Which solvable potential comes closest to a power plus a logarithm?

In the continuum in three dimensions, H = −∇² + V(r) (ħ = 1, mass ½), with V(r) = ln r − 15/r. With n radial nodes, bound the levels (n = 0, ℓ = 1), (n = 0, ℓ = 2), (n = 1, ℓ = 1) and (n = 2, ℓ = 0) by pointwise comparison with solvable potentials. Errors, in brackets, are relative to the kinetic energy.

Bounds are rounded outwards (lower ones down, upper ones up). Errors and the gap come from the printed numbers.

Let U be V plus the centrifugal term. If U − W ≥ c everywhere, min–max puts each level above c plus W's level, and U − W ≤ c puts it below. Each c is proved in interval arithmetic, for rounded parameters. Only some of the forms tried are listed. On each side the last is the best, leaving aside any that barely improves on a simpler one. Errors are measured from the middle of the node count's interval.

For n = 0, ℓ = 1, U = ln r − 15/r + 2/r², and a validated node count gives −14.5894 < E < −14.5893, with a kinetic energy near 15.0.
- The Coulomb form, W = s(s − 1)/r² − b/r, has the level −b²/(2n + 2s)². With s = 2 and b = 15.5: W = 2/r² − 15.5/r and U − W ≥ 0.306, tightest at r ≈ 0.50. Adding −(15.5/4)² ≈ −15.016 gives E ≥ −14.71 (0.80%).
- From below, the search found no gain from moving s away from 2 in the Coulomb form.
- The oscillator form, W = s(s − 1)/r² + b²r², has the level b(4n + 2s + 1). With s = 2 and b = 4.06: W = 2/r² + 16.4836r² and U − W ≤ −29.5, tightest at r ≈ 0.78. Adding 4.06·5 ≈ 20.30 gives E ≤ −9.2 (36%).
- The trigonometric Rosen–Morse form, W = s(s − 1)α²/sin²(αr) − bα cot(αr), has the level −b²/(2n + 2s)² + α²(n + s)² inside a wall at π/α. With α = 0.35, s = 2.02 and b = 15.6: W = 0.252399/sin²(0.35r) − 5.46 cot(0.35r) and U − W ≤ −0.1333, tightest at r ≈ 0.40. Adding 0.707² − (15.6/4.04)² ≈ −14.4105 gives E ≤ −14.543 (0.31%).
- From above, the search found no gain from moving s away from 2 in the oscillator form.
The gap is 1.1%. This is how far the two best curves lie from U:
r | 0.2 | 0.36 | 0.6 | 0.93 | 1.4
probability inside r | 2% | 15% | 50% | 85% | 98%
Coulomb, below | 0.585 | 0.061 | 0.017 | 0.159 | 0.388
trigonometric Rosen–Morse, above | 0.198 | 0.002 | 0.014 | 0.047 | 0.127

For n = 0, ℓ = 2, U = ln r − 15/r + 6/r², and a validated node count gives −6.02506 < E < −6.02505, with a kinetic energy near 7.21.
- Coulomb, with s = 3 and b = 16.1: W = 6/r² − 16.1/r and U − W ≥ 1.0953, tightest at r ≈ 1.1. Adding −(16.1/6)² ≈ −7.2003 gives E ≥ −6.105 (1.1%).
- Oscillator, with s = 3 and b = 1.58: W = 6/r² + 2.4964r² and U − W ≤ −15.21, tightest at r ≈ 1.5. Adding 1.58·7 ≈ 11.060 gives E ≤ −4.15 (26%).
- Trigonometric Rosen–Morse, with α = 0.23, s = 3.04 and b = 16.1: W = 0.32806464/sin²(0.23r) − 3.703 cot(0.23r) and U − W ≤ 0.50802, tightest at r ≈ 1.6. Adding 0.6992² − (16.1/6.08)² ≈ −6.52316 gives E ≤ −6.0151 (0.14%).

For n = 1, ℓ = 1, U = ln r − 15/r + 2/r², and a validated node count gives −5.8904 < E < −5.8903, with a kinetic energy near 7.22.
- Coulomb, with s = 2 and b = 16.1: W = 2/r² − 16.1/r and U − W ≥ 1.095, tightest at r ≈ 1.1. Adding −(16.1/6)² ≈ −7.200 gives E ≥ −6.11 (3.0%).
- Oscillator, with s = 2 and b = 0.808: W = 2/r² + 0.652864r² and U − W ≤ −9.133, tightest at r ≈ 2.4. Adding 0.808·9 ≈ 7.272 gives E ≤ −1.86 (56%).
- Trigonometric Rosen–Morse, with α = 0.25, s = 2.03 and b = 15.8: W = 0.13068125/sin²(0.25r) − 3.95 cot(0.25r) and U − W ≤ 0.3583, tightest at r ≈ 1.7. Adding 0.7575² − (15.8/6.06)² ≈ −6.2240 gives E ≤ −5.865 (0.35%).

For n = 2, ℓ = 0, U = ln r − 15/r, and a validated node count gives −5.8036 < E < −5.8035, with a kinetic energy near 7.22.
- Coulomb, with s = 1 and b = 16.1: W = −16.1/r and U − W ≥ 1.095, tightest at r ≈ 1.1. Adding −(16.1/6)² ≈ −7.200 gives E ≥ −6.11 (4.2%).
- Trigonometric Rosen–Morse, with α = 0.3, s = 1.01 and b = 15.3: W = 0.000909/sin²(0.3r) − 4.59 cot(0.3r) and U − W ≤ −0.0908, tightest at r ≈ 1.7. Adding 0.903² − (15.3/6.02)² ≈ −5.6440 gives E ≤ −5.734 (0.96%).

By these comparisons, the step from (n = 0, ℓ = 2) up to (n = 1, ℓ = 1) is between −0.10 and 0.24, which leaves their order open.